Closed-form bounds for an 11-site piece of the square lattice in the Hubbard model

The sites, with one orbital each, lie on a square grid:

         1
 2   3   4   5
 6       7   8
 9  10  11

The 12 nearest-neighbour bonds are 2–3–4–5, 7–8, 9–10–11, 1–4, 2–6, 4–7, 5–8, 6–9 and 7–11. The Hamiltonian is H = −t Σ hᵢⱼ + U Σ nᵢ↑nᵢ↓, where hᵢⱼ = Σσ (c†ᵢσ cⱼσ + h.c.) hops along a bond. Here t = 1 and U = 4, so energies are in units of t.

We bracket E₀, the lowest energy of this finite lattice model with 11 electrons, from the bond graph and its spectrum. Working figures are rounded, while bounds come from interval arithmetic.

Bounds are rounded outwards (lower ones down, upper ones up), and working figures to the nearest. Gaps and percentages come from the printed bounds, and a percentage after “at least” is rounded down.

The graph is bipartite, with the six sites 1, 3, 5, 6, 7 and 10 on one sublattice and five on the other, so by Lieb's theorem the ground state has spin 1/2. Its adjacency matrix A has one zero eigenvalue, and the others are ±x, where y = x² solves y⁵ − 12y⁴ + 47y³ − 72y² + 38y − 6 = 0. So x = 2.4460, 1.7321, 1.4831, 0.7289 and 0.5348. Dropping the repulsion gives E₀ ≥ −2Σx ≥ −13.850.

At half filling the repulsion equals 2Σ(nᵢ − 1)². Give each site all of its repulsion and half of each hop. Its d neighbours act as one orbital with hopping √d/2, so that star's lowest energy is 1 − √(1 + d). With one of degree 1, eight of degree 2, one of degree 3 and one of degree 4, E₀ ≥ −0.4143 − 8×0.7321 − 1.0000 − 1.2361 = −8.5072.

Langer and Mattis's bound splits H − 11 by spin, into two copies of Tσ + Σsᵢ(nᵢσ − ½), where Tσ is one spin's hopping and sᵢ = 2nᵢ,−σ − 1 = ±1 is conserved. With s the diagonal matrix of those signs, each is at least −½tr√(A² + 1 − (As + sA)). Changing sign on one sublattice reverses only the last term, so by concavity it can be dropped:
E₀ ≥ 11 − tr√(A² + 1) ≈ 11 − 2(2.6425 + 2.0000 + 1.7887 + 1.2375 + 1.1340) − 1 = −7.6054, and the certified bound is E₀ ≥ −7.606.

Counting closed walks avoids the eigenvalues. From tr A² = 24, Jensen's inequality gives E₀ ≥ 11 − 11√(24/11 + 1) ≥ −8.622. The graph has 12 bonds, 17 two-bond paths, 22 three-bond paths, five three-armed stars, one 4-cycle and three tailed 4-cycles, so tr A⁴ = 2×12 + 4×17 + 8×1 = 100 and tr A⁶ = 2×12 + 12×17 + 6×22 + 12×5 + 48×1 + 12×3 = 504. The Gauss rule with these moments of y = x² has nodes at the roots of y² − 6y + 4, 0.7639 and 5.2361, with weights 7.5125 and 3.4875. It can only overestimate √(y + 1), whose fourth derivative is negative, so E₀ ≥ −7.687, which recovers 92% of the 1.016 that Jensen lost.

For upper bounds, let the two spins fill the negative levels of −A with opposite staggered potentials ±Δ. At Δ = 1.6, with ω = √(x² + Δ²), each eigenvalue ±x contributes −x²/ω to the hopping energy and Δ/ω to the total staggered moment.

x | eigenvalues | ω | x²/ω | Δ/ω
2.4460 | 2 | 2.9228 | 2.0470 | 0.5474
1.7321 | 2 | 2.3580 | 1.2723 | 0.6785
1.4831 | 2 | 2.1816 | 1.0082 | 0.7334
0.7289 | 2 | 1.7582 | 0.3022 | 0.9100
0.5348 | 2 | 1.6870 | 0.1695 | 0.9484
0.0000 | 1 | 1.6000 | 0.0000 | 1.0000

The hopping energy is −9.5984, and the moment per site is m = 0.78504. Each site's double occupancy is (1 − mᵢ²)/4, and uneven moments only lower the total, so this spin-density wave's repulsion is at most 11(1 − m²) ≈ 4.2208, and E₀ ≤ −5.377. A self-consistent unrestricted determinant reaches −5.411, with |n↑ − n↓| = 0.89 (1), 0.82 (5), 0.81 (8), 0.78 (3), 0.77 (2, 6, 9, 10, 11), 0.73 (7) and 0.64 (4) on the sites in brackets.

A product of singlets puts the two-electron ground state on 2–6, 3–4, 5–8, 7–11 and 9–10 (2 − √8 = −0.8284 each), and leaves one electron on site 1. The other seven bonds average to zero, so E₀ ≤ −4.142.

With the unrestricted determinant, −7.606 ≤ E₀ ≤ −5.411, a gap of 41% of that state's binding energy from separate sites. A Lanczos vector over 213,444 determinants reaches −6.430, so at least 46% of that gap is on the upper side. Redoing the closed-form constructions at other U gives:

U | E₀ ≥ | ≤ spin-density wave | ≤ product of singlets | gap to the best of these
0.5 | −12.676 | −12.487 | −8.827 | 1.5%
1 | −11.648 | −11.139 | −7.807 | 4.6%
2 | −9.962 | −8.603 | −6.180 | 16%
8 | −4.989 | −2.911 | −2.360 | 71%
16 | −2.831 | −1.488 | −1.231 | 90%